Frustration among ten commuting Pauli strings on six qubits

Each site has a spin ½ with Pauli matrices X, Y, Z, and a string is a product of these. Using the relations among its commuting terms, find the lowest eigenvalue E₀ of
  (a) H = Z₁Z₄ + X₂Z₅ − Z₃X₆ − X₁Z₂X₄Y₅ + X₁Z₃Y₄Z₅ − Z₁Z₃Z₄X₆ − X₁X₃X₄Y₆ + Y₁X₄Z₅X₆ − Y₂Y₃X₅Z₆ + X₃Z₄Z₅Z₆
  (b) H = −3X₁X₄ + 3X₂Z₅ − 2Z₃X₆ − 3Z₁X₂Z₃Z₄ − 4X₁X₂X₄Z₅ + 5Z₁Y₂Y₄X₅ + 2X₁Z₂X₅X₆ − 5Y₁Z₃Y₄Z₅ + 5X₁Z₃X₄X₆ + 5Z₂Z₃X₄X₅
  (c) H = 3X₁Z₄ − 2Z₂Z₅ − 3Z₃Y₆ + 2X₁Z₂Y₃X₆ + 3Z₁Y₂Y₄Y₅ − 3Z₁Z₂X₄Y₆ − 2Y₁Z₂Y₄Y₆ − Y₂Y₃Y₅Z₆ − 2Y₂Z₄X₅Y₆ + 3X₃Z₄Z₅Z₆
  (d) H = 3Z₁Y₄ − 2Z₂Z₅ + 3Z₃Z₆ − 3Y₁Y₂X₄X₅ + 2Z₁Y₂Y₅Z₆ + 3Y₁X₃X₄Y₆ + 2X₁Y₃Z₄X₆ − 2X₂Z₃Y₄X₅ − 2X₂Y₃Y₅X₆ + 3Y₃Y₄Z₅Y₆

(a) Give each string the sign that H favours: g₁ = −Z₁Z₄, g₂ = −X₂Z₅, g₃ = Z₃X₆, g₄ = X₁Z₂X₄Y₅, g₅ = −X₁Z₃Y₄Z₅, g₆ = Z₁Z₃Z₄X₆, g₇ = X₁X₃X₄Y₆, g₈ = −Y₁X₄Z₅X₆, g₉ = Y₂Y₃X₅Z₆, g₁₀ = −X₃Z₄Z₅Z₆. With the projectors uₖ = (1 − gₖ)/2,
  H = −10 + 2u₁ + 2u₂ + 2u₃ + 2u₄ + 2u₅ + 2u₆ + 2u₇ + 2u₈ + 2u₉ + 2u₁₀.

Where a product is −1, at least one factor is −1. Among the frustrated products are
  g₁g₃g₆ = (−Z₁Z₃Z₄X₆)(Z₁Z₃Z₄X₆) = −1, so u₁ + u₃ + u₆ ≥ 1
  g₂g₄g₅g₉g₁₀ = (X₁Y₂X₄X₅)(−X₁Z₃Y₄Z₅)(Y₂Y₃X₅Z₆)(−X₃Z₄Z₅Z₆) = (−Y₂Z₃Z₄Y₅)(Y₂Y₃X₅Z₆)(−X₃Z₄Z₅Z₆) = (X₃Z₄Z₅Z₆)(−X₃Z₄Z₅Z₆) = −1, so u₂ + u₄ + u₅ + u₉ + u₁₀ ≥ 1
With weights 2 and 2 they add up to 2u₁ + 2u₂ + 2u₃ + 2u₄ + 2u₅ + 2u₆ + 2u₉ + 2u₁₀ ≥ 4. No coefficient exceeds H's, so E₀ ≥ −10 + 4 = −6.

The strings g₁, g₂, g₃, g₄, g₅ and g₇ are independent, so some state has g₁ = g₂ = g₄ = g₅ = g₇ = 1, g₃ = −1. In it
  g₆ = −g₁g₃ = 1
  g₈ = −g₁g₃g₅ = 1
  g₉ = −g₂g₃g₄g₇ = 1
  g₁₀ = g₃g₅g₇ = −1
It pays for g₃ and g₁₀, and has energy −10 + 2 + 2 = −6. The bounds meet, so E₀ = −6.

(b) Let g₁ = X₁X₄, g₂ = −X₂Z₅, g₃ = Z₃X₆, g₄ = Z₁X₂Z₃Z₄, g₅ = X₁X₂X₄Z₅, g₆ = −Z₁Y₂Y₄X₅, g₇ = −X₁Z₂X₅X₆, g₈ = Y₁Z₃Y₄Z₅, g₉ = −X₁Z₃X₄X₆, g₁₀ = −Z₂Z₃X₄X₅. Then
  H = −37 + 6u₁ + 6u₂ + 4u₃ + 6u₄ + 8u₅ + 10u₆ + 4u₇ + 10u₈ + 10u₉ + 10u₁₀.

Among the frustrated products are
  g₁g₂g₅ = (−X₁X₂X₄Z₅)(X₁X₂X₄Z₅) = −1, so u₁ + u₂ + u₅ ≥ 1
  g₁g₃g₉ = (X₁Z₃X₄X₆)(−X₁Z₃X₄X₆) = −1, so u₁ + u₃ + u₉ ≥ 1
  g₄g₅g₈ = (−Y₁Z₃Y₄Z₅)(Y₁Z₃Y₄Z₅) = −1, so u₄ + u₅ + u₈ ≥ 1
  g₇g₉g₁₀ = (Z₂Z₃X₄X₅)(−Z₂Z₃X₄X₅) = −1, so u₇ + u₉ + u₁₀ ≥ 1
With weights 2, 4, 6 and 4 they add up to 6u₁ + 2u₂ + 4u₃ + 6u₄ + 8u₅ + 4u₇ + 6u₈ + 8u₉ + 4u₁₀ ≥ 16, so E₀ ≥ −37 + 16 = −21.

The strings g₁, g₂, g₃, g₄ and g₆ are independent, so some state has g₁ = g₂ = g₄ = g₆ = 1, g₃ = −1. In it
  g₅ = −g₁g₂ = −1
  g₇ = g₁g₃g₄g₆ = −1
  g₈ = g₁g₂g₄ = 1
  g₉ = −g₁g₃ = 1
  g₁₀ = g₄g₆ = 1
It pays for g₃, g₅ and g₇, and has energy −37 + 4 + 8 + 4 = −21. The bounds meet, so E₀ = −21.

(c) Let g₁ = −X₁Z₄, g₂ = Z₂Z₅, g₃ = Z₃Y₆, g₄ = −X₁Z₂Y₃X₆, g₅ = −Z₁Y₂Y₄Y₅, g₆ = Z₁Z₂X₄Y₆, g₇ = Y₁Z₂Y₄Y₆, g₈ = Y₂Y₃Y₅Z₆, g₉ = Y₂Z₄X₅Y₆, g₁₀ = −X₃Z₄Z₅Z₆. Then
  H = −24 + 6u₁ + 4u₂ + 6u₃ + 4u₄ + 6u₅ + 6u₆ + 4u₇ + 2u₈ + 4u₉ + 6u₁₀.

Among the frustrated products are
  g₁g₆g₇ = (−Y₁Z₂Y₄Y₆)(Y₁Z₂Y₄Y₆) = −1, so u₁ + u₆ + u₇ ≥ 1
  g₂g₅g₆g₉ = (Z₁X₂Y₄X₅)(Z₁Z₂X₄Y₆)(Y₂Z₄X₅Y₆) = (−Y₂Z₄X₅Y₆)(Y₂Z₄X₅Y₆) = −1, so u₂ + u₅ + u₆ + u₉ ≥ 1
  g₃g₈g₉g₁₀ = (Y₂X₃Y₅X₆)(Y₂Z₄X₅Y₆)(−X₃Z₄Z₅Z₆) = (X₃Z₄Z₅Z₆)(−X₃Z₄Z₅Z₆) = −1, so u₃ + u₈ + u₉ + u₁₀ ≥ 1
With weights 4, 2 and 2 they add up to 4u₁ + 2u₂ + 2u₃ + 2u₅ + 6u₆ + 4u₇ + 2u₈ + 4u₉ + 2u₁₀ ≥ 8, so E₀ ≥ −24 + 8 = −16.

The strings g₁, g₂, g₃, g₄, g₅ and g₆ are independent, so some state has g₁ = g₂ = g₃ = g₄ = g₅ = g₆ = 1. In it
  g₇ = −g₁g₆ = −1
  g₈ = g₁g₄g₅g₆ = 1
  g₉ = −g₂g₅g₆ = −1
  g₁₀ = g₁g₂g₃g₄ = 1
It pays for g₇ and g₉, and has energy −24 + 4 + 4 = −16. The bounds meet, so E₀ = −16.

(d) Let g₁ = −Z₁Y₄, g₂ = Z₂Z₅, g₃ = −Z₃Z₆, g₄ = Y₁Y₂X₄X₅, g₅ = −Z₁Y₂Y₅Z₆, g₆ = −Y₁X₃X₄Y₆, g₇ = −X₁Y₃Z₄X₆, g₈ = X₂Z₃Y₄X₅, g₉ = X₂Y₃Y₅X₆, g₁₀ = −Y₃Y₄Z₅Y₆. Then
  H = −25 + 6u₁ + 4u₂ + 6u₃ + 6u₄ + 4u₅ + 6u₆ + 4u₇ + 4u₈ + 4u₉ + 6u₁₀.

Among the frustrated products are
  g₁g₃g₆g₇ = (Z₁Z₃Y₄Z₆)(−Y₁X₃X₄Y₆)(−X₁Y₃Z₄X₆) = (X₁Y₃Z₄X₆)(−X₁Y₃Z₄X₆) = −1, so u₁ + u₃ + u₆ + u₇ ≥ 1
  g₃g₈g₉g₁₀ = (−X₂Y₄X₅Z₆)(X₂Y₃Y₅X₆)(−Y₃Y₄Z₅Y₆) = (Y₃Y₄Z₅Y₆)(−Y₃Y₄Z₅Y₆) = −1, so u₃ + u₈ + u₉ + u₁₀ ≥ 1
  g₁g₂g₅g₉g₁₀ = (−Z₁Z₂Y₄Z₅)(−Z₁Y₂Y₅Z₆)(X₂Y₃Y₅X₆)(−Y₃Y₄Z₅Y₆) = (−X₂Y₄X₅Z₆)(X₂Y₃Y₅X₆)(−Y₃Y₄Z₅Y₆) = (Y₃Y₄Z₅Y₆)(−Y₃Y₄Z₅Y₆) = −1, so u₁ + u₂ + u₅ + u₉ + u₁₀ ≥ 1
  g₂g₄g₆g₈g₁₀ = (Y₁X₂X₄Y₅)(−Y₁X₃X₄Y₆)(X₂Z₃Y₄X₅)(−Y₃Y₄Z₅Y₆) = (−X₂X₃Y₅Y₆)(X₂Z₃Y₄X₅)(−Y₃Y₄Z₅Y₆) = (Y₃Y₄Z₅Y₆)(−Y₃Y₄Z₅Y₆) = −1, so u₂ + u₄ + u₆ + u₈ + u₁₀ ≥ 1
With weights 4, 2, 2 and 2 they add up to 6u₁ + 4u₂ + 6u₃ + 2u₄ + 2u₅ + 6u₆ + 4u₇ + 4u₈ + 4u₉ + 6u₁₀ ≥ 10, so E₀ ≥ −25 + 10 = −15.

The strings g₁, g₂, g₃, g₄, g₅ and g₆ are independent, so some state has g₁ = g₂ = g₃ = g₄ = g₅ = g₆ = 1. In it
  g₇ = −g₁g₃g₆ = −1
  g₈ = g₁g₂g₃g₅ = 1
  g₉ = g₂g₃g₄g₆ = 1
  g₁₀ = −g₁g₃g₄g₅g₆ = −1
It pays for g₇ and g₁₀, and has energy −25 + 4 + 6 = −15. The bounds meet, so E₀ = −15.